Vibrational levels v = 0 to 3 of ¹⁹F₂

The ¹Σ⁺ state of ¹⁹F₂, not rotating, is modelled in cm⁻¹ on the whole line by

H = −12.94 d²/dx² + V, V = 16350y² + 1300y³ − 1600y⁴ − 1300y⁵ + 300y⁶, y = 1 − e⁻ˣ < 1.

Here x = 2.7(r − 1.417) for a bond length r in Å, and the reduced mass 9.4992 u gives the kinetic coefficient K = 12.94. V was fitted to CCSD(T)/def2-TZVPP energies from 1.20 to 1.74 Å (rms error 7 cm⁻¹ about its unrounded minimum) and made to keep a single well outside that range; the rounded numbers define H.

Enclose the eigenvalues E₀ < … < E₃. Could a single Morse curve have these 4 levels? All claims are about this model, not about experiment.

Bounds, including derived ones and any figure marked "at least", are rounded outwards (lower ones down, upper ones up). Unless stated otherwise, widths and differences come from the printed numbers.

A lower bound on E₃ from a trial function needs one on E₄ first. The Morse curve M = 15040(y + 0.0004)² − 3 lies under V, since V − M ≈ 2.998 − 12.03y + 1310y² + 1300y³ − 1600y⁴ − 1300y⁵ + 300y⁶ is never negative for y ≤ 1 (Sturm's theorem). Its levels, 882.6626(v + ½) − 12.94(v + ½)² − 3, are lower bounds by the min–max principle: E₀ ≥ 435.0, E₁ ≥ 1291.8, E₂ ≥ 2122.7, E₃ ≥ 2927.8 and E₄ ≥ 3706.9.

As trial functions take φ_v = exp(−(34.84 − v)x − 35.2e⁻ˣ) L_v^(69.68 − 2v)(70.4e⁻ˣ), with L a Laguerre polynomial. They are the eigenfunctions of a Morse curve close to 16033(y + 0.00398)², and their mean energies ε and variances σ² are rational. Kato's inequalities, ε − σ²/(β − ε) ≤ E_v ≤ ε + σ²/(ε − α) for E_(v−1) ≤ α < ε < β ≤ E_(v+1), pass each level's best bound so far to its neighbour. Going down, the first step is 3053.678 − 517.7/(3706.9 − 3053.678) for E₃. Going up from E₀ ≤ 456.13, the first step is 1349.032 + 187.8/892.902 for E₁.

v | ε | σ² | lower | upper
0 | 456.120 | 115.7 | 455.99 | 456.13
1 | 1349.032 | 187.8 | 1348.81 | 1349.25
2 | 2214.976 | 250.8 | 2214.67 | 2215.27
3 | 3053.678 | 517.7 | 3052.88 | 3054.30

Lehmann's method uses all functions at once: if (H − λ)(H − 3706.9) is negative on a j-dimensional space, at least j levels lie between λ and 3706.9, and as at most 4 lie below that, E_(4−j) > λ. Take exp(−(31.84 + k)x − 35.2e⁻ˣ) for k = 0, …, N − 1, which span φ₀ to φ₃ at N = 4. With Ritz values from above, the widths, in parts per million of the fundamental (893.0 cm⁻¹), are as follows. The first row is the table above, and the others are taken before rounding. Only the first row's time includes optimizing the exponents.

functions | E₀ | E₁ | E₂ | E₃ | time
one each | 160 | 490 | 670 | 1600 | 500 ms
N = 4 | 5.2 | 34 | 150 | 790 | 7 ms
N = 8 | <0.001 | <0.001 | 0.012 | 11 | 8 ms
N = 12 | <0.001 | <0.001 | <0.001 | 0.0014 | 10 ms

Combining the same 4 functions divides the width by 31 for E₀, and by 2.0 for E₃. For v = 1, ε is provably below E_v (by 0.019), so the mean alone would have been a false upper bound. The best of these enclosures for ¹⁹F₂, rounded outwards, are:

v | E_v | E_v − 2E_(v−1) + E_(v−2)
0 | [456.02306, 456.02307] | –
1 | [1349.05147, 1349.05148] | –
2 | [2214.92455, 2214.92456] | [−27.15535, −27.15531]
3 | [3053.46290, 3053.46291] | [−27.33475, −27.33471]

A Morse spectrum has equal second differences, so these levels are not one. Extrapolating it from the lowest three gives 3E₂ − 3E₁ + E₀ for v = 3. That lies in [3053.64227, 3053.64234], and is too high by at least 0.17 cm⁻¹.

Gaps and ratios use the printed bounds unless stated. Intermediate decimals and uncertified values are each rounded from full precision.